Bose–Hubbard model on the square tube at filling 2

Each site of the infinite square tube (four legs, joined by a ring of rungs at every step) holds any number of bosons, n = b†b. A site has 2 leg bonds and 2 rung bonds.
H = −Σ_leg K_ij − 2 Σ_rung K_ij + Σ u_i, with K_ij = b_i†b_j + h.c. and u = 5n(n − 1).
Bound e, the lowest energy per site at mean density ⟨n⟩ = 2.

Bounds and percentage ranges are rounded outwards (lower ends down, upper ends up). Gaps and other percentages come from the printed numbers.

Anderson's bound writes H as a sum of overlapping cluster Hamiltonians h, each at least its lowest level. A chemical potential handles the density: replacing u by v = u − 8n shifts e by −16. Each h conserves N = Σ n, so small N can be diagonalized (levels at or near the minimum are rounded down, to certified floors). For the tail of large N, h is bounded by a sum of one-site floors, since ±K_ij ≤ n_i + n_j.
A leg bond has h = −K₁₂ + (1/6)(v₁ + v₂). On |2, 2⟩, |3, 1⟩, |4, 0⟩ (symmetrized) it is [−2, −2√3, 0; −2√3, −1/3, −2; 0, −2, 14/3]. For N = 0…5 the lowest levels are 0, −2.333, −4, −4.846, −4.8958, −4.126. For whole n the floor is (5/6)n² − (19/6)n ≥ n − 5 on each end, so h ≥ N − 10, which is at least −4 from N = 6 on.
A rung bond has 2 times the h of a leg bond.
So e ≥ 16 − 4.8958 − 9.7916 ≥ 1.312.

For the star of bonds around a site, let h be 0.59u − 6.61n at the centre, plus the mean of 0.12u − 0.84n − K over its 2 leg neighbours, plus the mean of 0.29u − 2.59n − 2K over its 2 rung neighbours. For N = 0…12 the lowest levels are 0, −7.034, −10.147, −12.397, −14.08, −15.302, −16.218, −16.89, −17.331, −17.5471, −17.544, −17.325, −16.891, and none is below −16.245 from there to N = 16. For whole n the floor is 2.95n² − 12.56n ≥ 1.5n − 16.32 on the centre, 0.3n² − 1.22n ≥ 1.5n − 6.1 on each of 2 tips and 0.725n² − 3.02n ≥ 1.5n − 7.035 on each of 2 tips, so h ≥ 1.5N − 42.59, which is at least −17.09 from N = 17 on. The stars add up to H with u replaced by u − 10.04n, so e ≥ 20.08 − 17.5471 ≥ 2.532.

Trial states bound e from above. The best Gutzwiller product of one-site states that was found has probabilities P(0), P(1), … ≈ 0.019, 0.247, 0.485, 0.216, 0.031, 0.002, <0.001, … with |⟨b⟩| = 1.30. From its unrounded amplitudes, on-site energy 13.398 and hopping −10.1419 give e ≤ 3.257. Products of clusters of 2 sites, holding 1/2 of the rung bonds, give 3.168. Matrix-product states of bond dimension 2, 4, 8 and 12 give 3.039, 2.973, 2.944 and 2.941.

In the table, a cluster's bonds first have equal weights within a class, each with its share of its ends. Then each u, n and bond gets its own weight. The chemical potential is optimized for every entry. Sectors up to the listed N are certified one by one, on symmetric states, which hold the lowest level by Perron–Frobenius. Gaps from the reweighted bounds to 2.941 are relative to T = 10.3, the size of the hopping energy in the matrix-product state.
clusters | sites | N ≤ | states in the largest sector | e ≥ (equal) | e ≥ (reweighted) | gap | seconds
bonds | 2, 2 | 24 | 13 | 1.312 | 1.312 | 16% | 0.2
4-rings | 4, 4 | 12 | 119 | 2.288 | 2.297 | 6.3% | 0.2
stars | 5 | 19 | 2640 | 2.512 | 2.536 | 3.9% | 1
two 4-rings on one bond | 6, 6, 6 | 18 | 16852 | 2.537 | 2.601 | 3.3% | 9

Once averaged over the lattice's symmetries, a state has the same ⟨n⟩, ⟨u⟩ and ⟨K⟩ throughout each class, and reweighting exploits that. The optimum of the equally weighted two 4-rings on one bond has these uncertified averages (leaving out a cluster whose bonds' best weights are nearly 0, where any missing share lies):
part | averages | its best share of the class's u or K
α: 4 sites of degree 2 | ⟨n⟩ = 2.00, ⟨u⟩ = 12.96 | 0.02
β: 2 sites of degree 3 | ⟨n⟩ = 2.00, ⟨u⟩ = 13.05 | 0.05
4 leg bonds α–β | ⟨K⟩ = 3.42 | 0.13
2 rung bonds α–α | ⟨K⟩ = 3.58 | 0.01
1 rung bond β–β | ⟨K⟩ = 3.51 | 0.03
γ: 2 sites of degree 2 | ⟨n⟩ = 2.00, ⟨u⟩ = 12.90 | 0.15
δ: 2 sites of degree 3 | ⟨n⟩ = 2.00, ⟨u⟩ = 13.08 | 0.63
ε: 2 sites of degree 2 | ⟨n⟩ = 2.00, ⟨u⟩ = 13.01 | 0.14
2 leg bonds γ–δ | ⟨K⟩ = 3.39 | 0.86
1 rung bond γ–γ | ⟨K⟩ = 3.58 | 0.05
1 rung bond δ–δ | ⟨K⟩ = 3.48 | 0.43
2 rung bonds δ–ε | ⟨K⟩ = 3.50 | 0.43
1 rung bond ε–ε | ⟨K⟩ = 3.54 | 0.05
After reweighting, ⟨u⟩ = 13.05 on sites, ⟨K⟩ = 3.48 on leg bonds and ⟨K⟩ = 3.48 on rung bonds. Leaving the weights of n, of u or of the bonds unoptimized gives 2.550, 2.542 or 2.540. With all weights free, also making equivalent sites agree on every P(n) up to n = 5 adds nothing visible. Thus 2.601 ≤ e ≤ 2.941, and the Gutzwiller bound is too high by 3.0% to 6.4% of T.

With the hopping scaled by s, using reweighted stars:
s | e ≥ | Gutzwiller e ≤ | its largest |⟨b⟩|
1/4 | 9.395 | 9.770 | 0.89
1/2 | 7.486 | 7.993 | 1.19
3/4 | 5.101 | 5.725 | 1.26
5/4 | −0.129 | 0.671 | 1.32
3/2 | −2.861 | −1.992 | 1.34
2 | −8.454 | −7.473 | 1.36
As e is concave in s, the true hopping energy at s = 1 is at least (−8.454 − 2.941)/1 = −11.395 and at most (2.941 − 7.486)/0.5 = −9.09.